The spinless Salpeter equation for two quarks of mass 0.25 GeV in a hybrid string potential

In the continuum in three dimensions (ħ = c = 1, r in GeV⁻¹), H = 2√(p² + 0.0625) + V(r), with V = √(1.25 + 0.04r²) + 0.05/r. Bound the lowest level E for ℓ = 0, 1 and 3. Gaps are relative to the kinetic energy, without the rest mass.

Bounds are rounded outwards (lower ones down, upper ones up). Gaps and other percentages come from the printed numbers.

Two local substitutes for the root give lower bounds. One is Herbst's inequality, which in the sector ℓ is |p| ≥ C/r with C = 2Γ(ℓ/2 + 1)²/Γ(ℓ/2 + ½)². It's applied after √(p² + 0.0625) ≥ s|p| + 0.25√(1 − s²) for any s in [0, 1]. The other uses that the square root is operator monotone: for any φ(r), 0.0625 + p² ≥ M = 0.0625 + φ′ + (2ℓ + 2)φ/r − φ², so H ≥ V + 2√M if M ≥ 0. From above, the root lies below each tangent (0.0625 + p² + μ²)/(2μ), which gives a Schrödinger operator, and Ritz's method can take it exactly in momentum space. All bounds are proved in interval arithmetic. Brackets show the gap to the best bound on the other side.

For ℓ = 0, where the kinetic energy is about 0.315 (uncertified):
- With C = 2/π and s = 0.65, V + 1.3C/r ≥ 1.5613, with its minimum at r ≈ 3.0, and the mass adds about 0.3800, so E ≥ 1.941 (95%).
- φ = 0.09r e^(−0.1r) gives M = 0.0625 + 0.27e^(−0.1r) − 0.009r e^(−0.1r) − 0.0081r²e^(−0.2r) and E ≥ 2.184 (18%), tightest at r ≈ 3.3.
- φ = 0.137r e^(−0.1r) − 0.25r/(5 + r) gives M = 0.0625 + 0.411e^(−0.1r) − 0.0137r e^(−0.1r) − 0.018769r²e^(−0.2r) − 0.75/(5 + r) + 0.0685r²e^(−0.1r)/(5 + r) + 0.25r/(5 + r)² − 0.0625r²/(5 + r)² and E ≥ 2.197 (14%), tightest at r ≈ 3.7.
- The best φ solves a Klein–Gordon problem: a validated node count shows 0.0625 + p² ≥ max(2.226 − V, 0)²/4, so E ≥ 2.226 (4.9%).
- The nonrelativistic tangent μ = 0.25 adds 0.5 to the level of p²/0.25 + V, at most 1.8490, so E ≤ 2.349 (39%).
- The tangent μ = 0.41 adds about 0.5624 to the level of p²/0.41 + V, at most 1.7051, so E ≤ 2.268 (13%).
- The radial function e^(−0.37r) has ⟨V⟩ ≈ 1.4446 and ⟨p²⟩ = 0.1369, so Jensen's inequality would put its kinetic term below 0.8931. Its momentum density, ∝ p²/(p² + 0.1369)⁴, gives about 0.8310, so E ≤ 2.276 (16%).
- Polynomials of 4, 6 and 8 terms times e^(−0.8r) give E ≤ 2.24153, 2.24147 and 2.24146 (1.7 s).
So 2.226 ≤ E ≤ 2.24146, a gap of 4.9%. The last Ritz step gained under 0.1% of that.

For ℓ = 1, where the kinetic energy is about 0.496 (uncertified):
- With C = π/2 and s = 0.81, V + 1.62C/r ≥ 2.0118, with its minimum at r ≈ 4.5, and the mass adds about 0.2932, so E ≥ 2.305 (53%).
- φ = 8.55r/(100 + r²) gives M = 0.0625 + 42.75/(100 + r²) − 90.2025r²/(100 + r²)² and E ≥ 2.525 (8.7%), tightest at r ≈ 4.0.
- φ = 13.4r/(100 + r²) − 0.249r/√(25 + r²) gives M = 0.0625 − 1.245/√(25 + r²) − 0.062001r²/(25 + r²) + 67/(100 + r²) + 0.249r²/(25 + r²)^(3/2) + 6.6732r²/((100 + r²)√(25 + r²)) − 206.36r²/(100 + r²)² and E ≥ 2.544 (4.8%), tightest at r ≈ 4.7.
- The best φ gives E ≥ 2.556 (2.4%).
- The nonrelativistic tangent μ = 0.25 adds 0.5 to the level of p²/0.25 + V, at most 2.2792, so E ≤ 2.780 (45%).
- The tangent μ = 0.5 adds 0.625 to the level of p²/0.5 + V, at most 1.9727, so E ≤ 2.598 (8.5%).
- The radial function r e^(−0.47r) has ⟨V⟩ ≈ 1.5903 and ⟨p²⟩ = 0.2209, so Jensen's inequality would put its kinetic term below 1.0648. Its momentum density, ∝ p⁴/(p² + 0.2209)⁶, gives about 1.0051, so E ≤ 2.596 (8.1%).
- Polynomials of 4, 6 and 8 terms times r e^(−r) give E ≤ 2.56863, 2.56805 and 2.56804 (1.4 s).
So 2.556 ≤ E ≤ 2.56804, a gap of 2.4%. The last Ritz step gained under 0.1% of that.

For ℓ = 3, where the kinetic energy is about 0.803 (uncertified):
- With C = 9π/8 and s = 0.91, V + 1.82C/r ≥ 2.7119, with its minimum at r ≈ 6.5, and the mass adds about 0.2073, so E ≥ 2.919 (26%).
- φ = 12r/(100 + r²) gives M = 0.0625 + 108/(100 + r²) − 168r²/(100 + r²)² and E ≥ 3.088 (4.8%), tightest at r ≈ 7.4.
- φ = 13.5r/(100 + r²) − 0.94r/(25 + r²) gives M = 0.0625 − 8.46/(25 + r²) + 121.5/(100 + r²) + 0.9964r²/(25 + r²)² + 25.38r²/((100 + r²)(25 + r²)) − 209.25r²/(100 + r²)² and E ≥ 3.100 (3.3%), tightest at r ≈ 6.9.
- The best φ gives E ≥ 3.1202 (0.83%).
- The nonrelativistic tangent μ = 0.25 adds 0.5 to the level of p²/0.25 + V, at most 3.06976, so E ≤ 3.5698 (56%).
- The tangent μ = 0.66 adds about 0.75470 to the level of p²/0.66 + V, at most 2.40207, so E ≤ 3.1568 (4.6%).
- The radial function r³ e^(−0.64r) has ⟨V⟩ ≈ 1.82743 and ⟨p²⟩ = 0.4096, so Jensen's inequality would put its kinetic term below 1.37420. Its momentum density, ∝ p⁸/(p² + 0.4096)¹⁰, gives about 1.31922, so E ≤ 3.1467 (3.3%).
- Polynomials of 4, 6 and 8 terms times r³ e^(−r) give E ≤ 3.127035, 3.126907 and 3.126899 (1.8 s).
So 3.1202 ≤ E ≤ 3.126899, a gap of 0.83%. The last Ritz step gained 0.12% of that.

The step from ℓ = 0 to ℓ = 1 is therefore between 0.314 and 0.343 GeV.